Solvable potentials from below for a quartic double well

(a) A particle on the line has H = −d²/dx² + V with V = 4x⁴ − 2x² − x/4 (ħ²/2m = 1). E₀ < E₁ < … are its levels. Bound the first levels from below, each by its own solvable potential, and enclose the spacing E₁ − E₀.
(b) As in (a), with V = 9x⁴ − 2x² − x/4.

Bounds are rounded outwards (lower ones down, upper ones up). Percentages and bounds on E₁ − E₀ come from the rounded numbers as printed.

(a) By the min–max principle, V ≥ V₀ + C everywhere puts each level at least C above the matching level of V₀. The best V₀ can differ for each n.

Level n = 0. The harmonic potential V₀ = x² − x/3 has levels eₙ = (2n + 1) − 1/36. Since
  V − V₀ + 5/8 = 4x⁴ − 3x² + x/12 + 5/8 = 4(x + 5/8)²(x − 5/8)² + (1/8)(x + 1/3)² + 7/9216 ≥ 0
min–max gives E₀ ≥ 35/36 − 5/8 = 25/72.

Level n = 1. The harmonic potential V₀ = 4x² − 2x/5 has levels eₙ = 2(2n + 1) − 1/100. Since
  V − V₀ + 12/5 = 4x⁴ − 6x² + 3x/20 + 12/5 = 4(x − 7/8)²(x + 7/8)² + (1/8)(x + 3/5)² + 263/25600 ≥ 0
min–max gives E₁ ≥ 599/100 − 12/5 = 359/100.

Level n = 2. The harmonic potential V₀ = 25x²/4 has levels eₙ = (5/2)(2n + 1). Since
  V − V₀ + 23/5 = 4x⁴ − 33x²/4 − x/4 + 23/5 = 4(x² − 21/20)² + (3/20)(x − 5/6)² + 103/1200 ≥ 0
min–max gives E₂ ≥ 25/2 − 23/5 = 79/10.

Upper bounds. The eigenvalues of H on any two-dimensional subspace, its Ritz values, lie above E₀ and E₁ in turn. Take φ = e^(−5x²/4) and the orthogonal χ = xφ. Matrix elements are taken as (g, Hh) = ∫(g′h′ + Vgh). Averaging over the normalized φ², x is Gaussian with mean 0 and variance 1/5, so ⟨x⟩ = 0, ⟨x²⟩ = 1/5, ⟨x³⟩ = 0, ⟨x⁴⟩ = 3/25, ⟨x⁵⟩ = 0 and ⟨x⁶⟩ = 3/25. Then
  (φ, Hφ) = ⟨4x⁴ + 17x²/4 − x/4⟩ = 12/25 + 17/20 = 133/100
  (φ, Hχ) = ⟨4x⁵ + 17x³/4 − x²/4 − 5x/2⟩ = −1/20
  (χ, Hχ) = ⟨4x⁶ + 17x⁴/4 − x³/4 − 5x² + 1⟩ = 12/25 + 51/100 − 1 + 1 = 99/100
  ‖χ‖² = ⟨x²⟩ = 1/5
The Ritz values solve (E − 133/100)(E − 99/20) = 1/80, so E₀ ≤ 157/50 − √((181/100)² + 1/80) < 1.33 and E₁ ≤ 157/50 + √((181/100)² + 1/80) < 4.96.

So 0.34 ≤ E₀ ≤ 1.33 and 3.59 ≤ E₁ ≤ 4.96, which gives 2.26 ≤ E₁ − E₀ ≤ 4.62. Numerically (not certified) the levels are 1.183, 4.834 and 10.219, so the lower bounds 0.34, 3.59 and 7.90 miss by 23%, 34% and 64% of the first spacing.

(b) Level n = 0. The harmonic potential V₀ = 4x² − 4x/15 has levels eₙ = 2(2n + 1) − 1/225. Since
  V − V₀ + 21/20 = 9x⁴ − 6x² + x/60 + 21/20 = 9(x + 7/12)²(x − 7/12)² + (1/8)(x + 1/15)² + 47/6400 ≥ 0
min–max gives E₀ ≥ 449/225 − 21/20 = 851/900.

Level n = 1. The harmonic potential V₀ = 121x²/16 has levels eₙ = (11/4)(2n + 1). Since
  V − V₀ + 14/5 = 9x⁴ − 153x²/16 − x/4 + 14/5 = 9(x² − 11/20)² + (27/80)(x − 10/27)² + 337/10800 ≥ 0
min–max gives E₁ ≥ 33/4 − 14/5 = 109/20.

Level n = 2. The harmonic potential V₀ = 49x²/4 has levels eₙ = (7/2)(2n + 1). Since
  V − V₀ + 47/8 = 9x⁴ − 57x²/4 − x/4 + 47/8 = 9(x² − 4/5)² + (3/20)(x − 5/6)² + 13/1200 ≥ 0
min–max gives E₂ ≥ 35/2 − 47/8 = 93/8.

Upper bounds. Take φ = e^(−7x²/4) and the orthogonal χ = xφ. Averaging over the normalized φ², x is Gaussian with mean 0 and variance 1/7, so ⟨x⟩ = 0, ⟨x²⟩ = 1/7, ⟨x³⟩ = 0, ⟨x⁴⟩ = 3/49, ⟨x⁵⟩ = 0 and ⟨x⁶⟩ = 15/343. Then
  (φ, Hφ) = ⟨9x⁴ + 41x²/4 − x/4⟩ = 27/49 + 41/28 = 395/196
  (φ, Hχ) = ⟨9x⁵ + 41x³/4 − x²/4 − 7x/2⟩ = −1/28
  (χ, Hχ) = ⟨9x⁶ + 41x⁴/4 − x³/4 − 7x² + 1⟩ = 135/343 + 123/196 − 1 + 1 = 1401/1372
  ‖χ‖² = ⟨x²⟩ = 1/7
The Ritz values solve (E − 395/196)(E − 1401/196) = 1/112, so E₀ ≤ 449/98 − √((503/196)² + 1/112) < 2.1 and E₁ ≤ 449/98 + √((503/196)² + 1/112) < 7.2.

So 0.9 ≤ E₀ ≤ 2.1 and 5.4 ≤ E₁ ≤ 7.2, which gives 3.3 ≤ E₁ − E₀ ≤ 6.3. Numerically (not certified) the levels are 1.84, 7.01 and 14.29, so the lower bounds 0.9, 5.4 and 11.6 miss by 18%, 31% and 52% of the first spacing.